Two-electron density-matrix bounds for trans-azomethane (CH₃NNCH₃), (12e, 11o)

The model geometry is C2h, with these bond lengths in Å: C1–N1, C2–N2 1.43; N1–N2 1.24; C1–H1, C1–H3, C2–H5, C2–H6 1.09; C1–H2, C2–H4 1.09. Angles: N2–N1–C1 115°, H2–C1–N1 113°, H1–C1–N1 108°. Dihedrals: H1–C1–N1–N2 122°, C2–N2–N1–C1 180°, N2–N1–C1–H2 0°. H is the Coulomb Hamiltonian of 12 electrons in the 11 natural orbitals of a ¹Ag CASSCF/cc-pVDZ solution, with 10 inner orbitals (5 ag, 1 bg, 1 au, 3 bu) kept full. This finite model is defined by its integrals in double precision, and its lower bounds say nothing about the continuum.

Orbitals (C2h labels; main atomic weights):
1 (bu): mixed; N 2p 54%, N 2s 43%
2 (bu): σ(C–N, C–H); C 2p 32%, H2/H4 1s 25%, N 2p 17%
3 (ag): σ(C1–H2, C2–H4); C 2p 40%, H2/H4 1s 39%
4 (bu): σ(C–N, C–H); C 2p 42%, N 2p 33%
5 (ag): σ(C–N); N 2p 46%, C 2p 40%
6 (au): π(N1–N2); N 2p 97%
7 (bg): π*(N1–N2); N 2p 97%
8 (bu): σ*(C–N); C 2p 34%, C 2s 24%, N 2p 19%
9 (ag): σ*(C–N); N 2p 31%, C 2p 23%, C 2s 22%
10 (bu): σ*(C1–H2, C2–H4); H2/H4 1s 44%, C 2p 42%
11 (ag): σ*(C1–H2, C2–H4); C 2p 42%, H2/H4 1s 39%

The determinant Φ with occupations |22222200000⟩ lies at −188.0807 hartree. E is H's lowest singlet eigenvalue, in millihartree (mEh) from there, and −E will be called the correlation energy. How closely does each positivity condition bound E, and what does it forbid?

Energy bounds are rounded outwards (lower ones down, upper ones up). The gaps and percentages that follow come from the printed numbers, and are rounded down where marked ≥.

⟨H⟩ is linear in the one- and two-electron density matrices (the moments), so its minimum under conditions that every state obeys is a lower bound, here certified in interval arithmetic. The minimizing moments are called the optimum. With annihilators a, occupations n = a†a and their total N, ⟨B†B⟩ ≥ 0 for any linear combination B of monomials aa (D), a†a† (Q) or a†a (G). For aaa (T1) or a†aa (T2), the three-electron terms cancel in ⟨B†B + BB†⟩ ≥ 0. The moments are spin-invariant, and obey the sum rules ⟨X(N − 12)⟩ = ⟨XS_z⟩ = 0 for X = 1 or a†a. So the 12 electrons form 21 singlet and 45 triplet pairs, and the 10 holes 15 and 30. The 1,183 distinct moments fill blocks of these sizes.
operators | Ag | Bg | Au | Bu
D, Q, spin 0 | 27 | 9 | 9 | 21
D, Q, spin 1 | 16 | 9 | 9 | 21
G, spin 0 | 43 | 18 | 18 | 42
G, spin 1 | 43 | 18 | 18 | 42
T1, spin 1/2 | 138 | 82 | 82 | 138
T1, spin 3/2 | 49 | 36 | 36 | 44
T2, spin 1/2 | 418 | 247 | 247 | 419
T2, spin 3/2 | 187 | 118 | 118 | 182

H couples Φ by V = 177 mEh to a function with occupations |22222020000⟩ that lies Δ = 731 above it, so those two alone reach about Δ/2 − √(V² + Δ²/4) = −41. Full CI (15,724 ¹Ag functions) gives a state Ψ with the leading weights |22222200000⟩ 0.914, |22222020000⟩ 0.042, |22211201100⟩ 0.0030, |22212110100⟩ 0.0024, |22112200011⟩ 0.0021, |21221201100⟩ 0.0019 and occupations 1.996, 1.983, 1.982, 1.979, 1.977, 1.907, 0.097, 0.022, 0.022, 0.018, 0.018. Ψ proves E ≤ −124.991 and is numerically exact, so a lower bound's gap to that is its own slack. Among cheaper upper bounds, CISD (157 functions) gives −117.9, CISDT (945 functions) gives −118.2 and CISDTQ (3,555 functions) gives −124.840.

In the ladder, Pauli caps each spin orbital at one electron. An eigenvalue is the least value of a condition's mean square over B with coefficients of norm 1, and the last column has those below −10⁻⁵ of the next two conditions, at each optimum.
conditions | E ≥ | gap | gap over −E | seconds | eigenvalues
D | −10500 | 10375.009 | 8301% | 0.7 | Q −4.9, G −30
D+Pauli | −7034 | 6909.009 | 5528% | 0.8 | Q −1.0, G −9.5
DQ | −1891 | 1766.009 | 1413% | 1.0 | G −4.0, T1 −0.50
DG | −144.63 | 19.639 | 16% | 1.2 | Q −0.049, T1 −0.046
DQG | −136.27 | 11.279 | 9.0% | 1.4 | T1 −0.0056, T2 −0.0095
DQG+T1 | −129.08 | 4.089 | 3.3% | 3.9 | T2 −0.0035
DQG+T2 | −125.298 | 0.307 | 0.25% | 34 | –
DQG+T1+T2 | −125.297 | 0.306 | 0.24% | 28 | –

D alone lets orbital 2 [σ(C–N, C–H)] hold 4.38 electrons, and Pauli closes 33% of the D gap.

The D+Pauli optimum violates Q, for example on orbitals 3 [σ(C1–H2, C2–H4)] and 5 [σ(C–N)]. For B = a†₃↑a†₅↑, B†B = (1−n₃↑)(1−n₅↑) = 1 − n₃↑ − n₅↑ + n₃↑n₅↑ has the rounded mean 0.000 in Ψ, but −0.926 in that optimum. In all, Q closes 74% of the D+Pauli gap. Imposing this inequality alone gains next to nothing. All of Q on these 2 orbitals gives E ≥ −6970, or 1.2% of the gain from Q.

The DQ optimum violates G, for example on orbitals 8, 9 [σ*(C–N)]. Take B₁ = a†₉↑a₈↓ and B₂ = a†₈↑a₉↓.
rounded mean of | Ψ | DQ
B₁†B₁ = n₈↓(1−n₉↑) = n₈↓ − n₈↓n₉↑ | 0.008 | −0.386
B₂†B₂ = (1−n₈↑)n₉↓ = n₉↓ − n₈↑n₉↓ | 0.008 | −0.387
B₁†B₂ = a†₈↓a₉↑a†₈↑a₉↓ = −a†₈↑a†₈↓a₉↓a₉↑ | −0.004 | 1.359
The last column's −0.387 for B₂ is already impossible, and the cross term makes it worse. For B = B₁ − B₂, ⟨B†B⟩ = −0.386 − 0.387 − 2×1.359 = −3.491, against 0.024 in Ψ. In all, G closes 99.4% of the DQ gap. Imposing this 2×2 block alone gives E ≥ −1886, or 0.3% of the gain from G. All of G on these 2 orbitals gives E ≥ −1885, or 0.3% of that gain.

The DG optimum violates Q, for example on orbitals 1 [mixed], 6 [π(N1–N2)] and 7 [π*(N1–N2)]. Take B₁ = a†₇↑a†₇↓, B₂ = a†₆↑a†₆↓ and B₃ = a†₁↑a†₁↓.
rounded mean of | Ψ | DG
B₁†B₁ = (1−n₇↑)(1−n₇↓) = 1 − n₇↑ − n₇↓ + n₇↑n₇↓ | 0.948 | 0.939
B₂†B₂ = (1−n₆↑)(1−n₆↓) = 1 − n₆↑ − n₆↓ + n₆↑n₆↓ | 0.043 | 0.045
B₃†B₃ = (1−n₁↑)(1−n₁↓) = 1 − n₁↑ − n₁↓ + n₁↑n₁↓ | 0.002 | 0.003
B₁†B₂ = a₇↓a₇↑a†₆↑a†₆↓ = a†₆↑a†₆↓a₇↓a₇↑ | −0.202 | −0.207
B₁†B₃ = a₇↓a₇↑a†₁↑a†₁↓ = a†₁↑a†₁↓a₇↓a₇↑ | −0.039 | −0.083
B₂†B₃ = a₆↓a₆↑a†₁↑a†₁↓ = a†₁↑a†₁↓a₆↓a₆↑ | 0.008 | −0.004
For B = B₁ + 3B₂ + 3B₃, the last column gives ⟨B†B⟩ = 0.939 + 9×0.045 + 9×0.003 − 6×0.207 − 6×0.083 − 18×0.004 = −0.441, against 0.051 in Ψ. In all, Q closes 43% of the DG gap. Imposing this 3×3 block alone gives E ≥ −142.67, or 23% of the gain from Q. All of Q on these 3 orbitals gives E ≥ −142.58, or 25% of that gain.

The DQG optimum violates T1, for example on orbitals 5 [σ(C–N)], 6 [π(N1–N2)], 7 [π*(N1–N2)] and 8 [σ*(C–N)]. Take B₁ = a₆↓a₆↑a₅↑, B₂ = a₇↓a₇↑a₅↑ and B₃ = a₈↓a₇↑a₆↑ (braces are anticommutators).
rounded mean of | Ψ | DQG
{B₁†, B₁} = n₅↑n₆↑n₆↓ + (1−n₅↑)(1−n₆↑)(1−n₆↓) = 1 − n₅↑ − n₆↑ − n₆↓ + n₅↑n₆↑ + n₅↑n₆↓ + n₆↑n₆↓ | 0.9410 | 0.9413
{B₂†, B₂} = n₅↑n₇↑n₇↓ + (1−n₅↑)(1−n₇↑)(1−n₇↓) | 0.0548 | 0.0498
{B₃†, B₃} = n₆↑n₇↑n₈↓ + (1−n₆↑)(1−n₇↑)(1−n₈↓) | 0.0009 | 0.0012
{B₁†, B₂} = [n₅↑ + (1−n₅↑)]a†₆↑a†₆↓a₇↓a₇↑ = a†₆↑a†₆↓a₇↓a₇↑ | −0.2025 | −0.2032
{B₁†, B₃} = −[n₆↑ + (1−n₆↑)]a†₅↑a†₆↓a₈↓a₇↑ = −a†₅↑a†₆↓a₈↓a₇↑ | −0.0146 | −0.0234
{B₂†, B₃} = [n₇↑ + (1−n₇↑)]a†₅↑a†₇↓a₈↓a₆↑ = a†₅↑a†₇↓a₈↓a₆↑ | 0.0044 | 0.0082
For B = B₁ + 5B₂ − 10B₃, the last column gives ⟨B†B + BB†⟩ = 0.9413 + 25×0.0498 + 100×0.0012 − 10×0.2032 + 20×0.0234 − 100×0.0082 = −0.0777, against 0.2280 in Ψ. In all, T1 closes 64% of the DQG gap. Imposing this 3×3 block alone gains next to nothing. All of T1 on these 4 orbitals gives E ≥ −136.22, or 0.7% of the gain from T1.

The DQG optimum violates T2, for example on orbitals 1 [mixed], 2 [σ(C–N, C–H)], 3 [σ(C1–H2, C2–H4)] and 6 [π(N1–N2)]. Take B₁ = a†₆↓a₃↑a₁↑, B₂ = a†₂↓a₆↑a₃↑ and B₃ = a†₁↓a₆↑a₃↑.
rounded mean of | Ψ | DQG
{B₁†, B₁} = n₁↑n₃↑(1−n₆↓) + (1−n₁↑)(1−n₃↑)n₆↓ = n₆↓ + n₁↑n₃↑ − n₁↑n₆↓ − n₃↑n₆↓ | 0.0458 | 0.0497
{B₂†, B₂} = (1−n₂↓)n₃↑n₆↑ + n₂↓(1−n₃↑)(1−n₆↑) | 0.0056 | 0.0031
{B₃†, B₃} = (1−n₁↓)n₃↑n₆↑ + n₁↓(1−n₃↑)(1−n₆↑) | 0.0025 | 0.0018
{B₁†, B₂} = [n₃↑ + (1−n₃↑)]a†₁↑a†₂↓a₆↓a₆↑ = a†₁↑a†₂↓a₆↓a₆↑ | 0.0025 | 0.0032
{B₁†, B₃} = [n₃↑ + (1−n₃↑)]a†₁↑a†₁↓a₆↓a₆↑ = a†₁↑a†₁↓a₆↓a₆↑ | 0.0084 | 0.0098
{B₂†, B₃} = −[n₃↑n₆↑ − (1−n₃↑)(1−n₆↑)]a†₁↓a₂↓ = (1 − n₃↑ − n₆↑)a†₁↓a₂↓ | 0.0001 | −0.0008
For B = B₁ − 2B₂ − 4B₃, the last column gives ⟨B†B + BB†⟩ = 0.0497 + 4×0.0031 + 16×0.0018 − 4×0.0032 − 8×0.0098 − 16×0.0008 = −0.0131, against 0.0326 in Ψ. In all, T2 closes 97% of the DQG gap. Imposing this 3×3 block alone gains next to nothing. All of T2 on these 4 orbitals gains next to nothing.

The DQG+T1 optimum violates T2, for example on orbitals 1 [mixed], 2 [σ(C–N, C–H)], 6 [π(N1–N2)], 7 [π*(N1–N2)] and 9 [σ*(C–N)]. Take B₁ = a†₉↓a₇↑a₁↑, B₂ = a†₁↓a₆↑a₂↑ and B₃ = a†₁↓a₆↑a₁↑, with {B₁†, B₂} = 0.
rounded mean of | Ψ | DQG+T1
{B₁†, B₁} = n₁↑n₇↑(1−n₉↓) + (1−n₁↑)(1−n₇↑)n₉↓ = n₉↓ + n₁↑n₇↑ − n₁↑n₉↓ − n₇↑n₉↓ | 0.044939 | 0.045892
{B₂†, B₂} = (1−n₁↓)n₂↑n₆↑ + n₁↓(1−n₂↑)(1−n₆↑) | 0.002347 | 0.002194
{B₃†, B₃} = n₁↑(1−n₁↓)n₆↑ + (1−n₁↑)n₁↓(1−n₆↑) | 0.000454 | 0.000366
{B₁†, B₃} = [n₁↑ + (1−n₁↑)]a†₁↓a†₇↑a₉↓a₆↑ = a†₁↓a†₇↑a₉↓a₆↑ | 0.002091 | 0.002714
{B₂†, B₃} = [(1−n₁↓)n₆↑ − n₁↓(1−n₆↑)]a†₂↑a₁↑ = −(n₁↓ − n₆↑)a†₂↑a₁↑ | −0.000529 | −0.000736
For B = B₁ − 4B₂ − 13B₃, the last column gives ⟨B†B + BB†⟩ = 0.045892 + 16×0.002194 + 169×0.000366 − 26×0.002714 − 104×0.000736 = −0.004258, against 0.049835 in Ψ. In all, T2 closes 93% of the DQG+T1 gap. Imposing this 3×3 block alone gains next to nothing. All of T2 on these 5 orbitals gives E ≥ −129.05, or 0.8% of the gain from T2.

The optima's moments, here and above, are uncertified. In this selection, n with no arrow counts both spins, and S is an orbital's spin.
rounded mean of | Ψ | DQG+T1+T2 | DQG+T1 | DQG | DQ
n₁ | 1.996 | 1.996 | 1.994 | 1.993 | 1.986
n₂ | 1.983 | 1.983 | 1.983 | 1.980 | 1.000
n₃ | 1.982 | 1.982 | 1.981 | 1.980 | 1.000
n₄ | 1.979 | 1.978 | 1.976 | 1.977 | 1.009
n₅ | 1.977 | 1.977 | 1.974 | 1.975 | 1.000
n₆ | 1.907 | 1.907 | 1.905 | 1.901 | 1.000
n₇ | 0.097 | 0.097 | 0.102 | 0.107 | 1.000
n₈ | 0.022 | 0.022 | 0.024 | 0.024 | 1.001
n₉ | 0.022 | 0.022 | 0.023 | 0.022 | 1.000
n₁₀ | 0.018 | 0.018 | 0.019 | 0.021 | 1.003
n₁₁ | 0.018 | 0.018 | 0.018 | 0.020 | 1.000
a†₇↑a†₇↓a₆↓a₆↑ | −0.202 | −0.202 | −0.203 | −0.203 | 0.000
a†₇↑a†₇↓a₁↓a₁↑ | −0.039 | −0.039 | −0.043 | −0.045 | 0.000
a†₉↑a†₉↓a₅↓a₅↑ | −0.039 | −0.039 | −0.040 | −0.042 | −0.429
S₈·S₉ | −0.005 | −0.005 | −0.003 | −0.003 | 1.329
S₁₀·S₁₁ | −0.004 | −0.004 | −0.004 | −0.003 | 0.152

So −125.297 ≤ E ≤ −124.991. CISD provably holds at least 117.9/136.27 ≥ 86.5% of the correlation energy by DQG, and 117.9/125.297 ≥ 94.0% by DQG+T1+T2.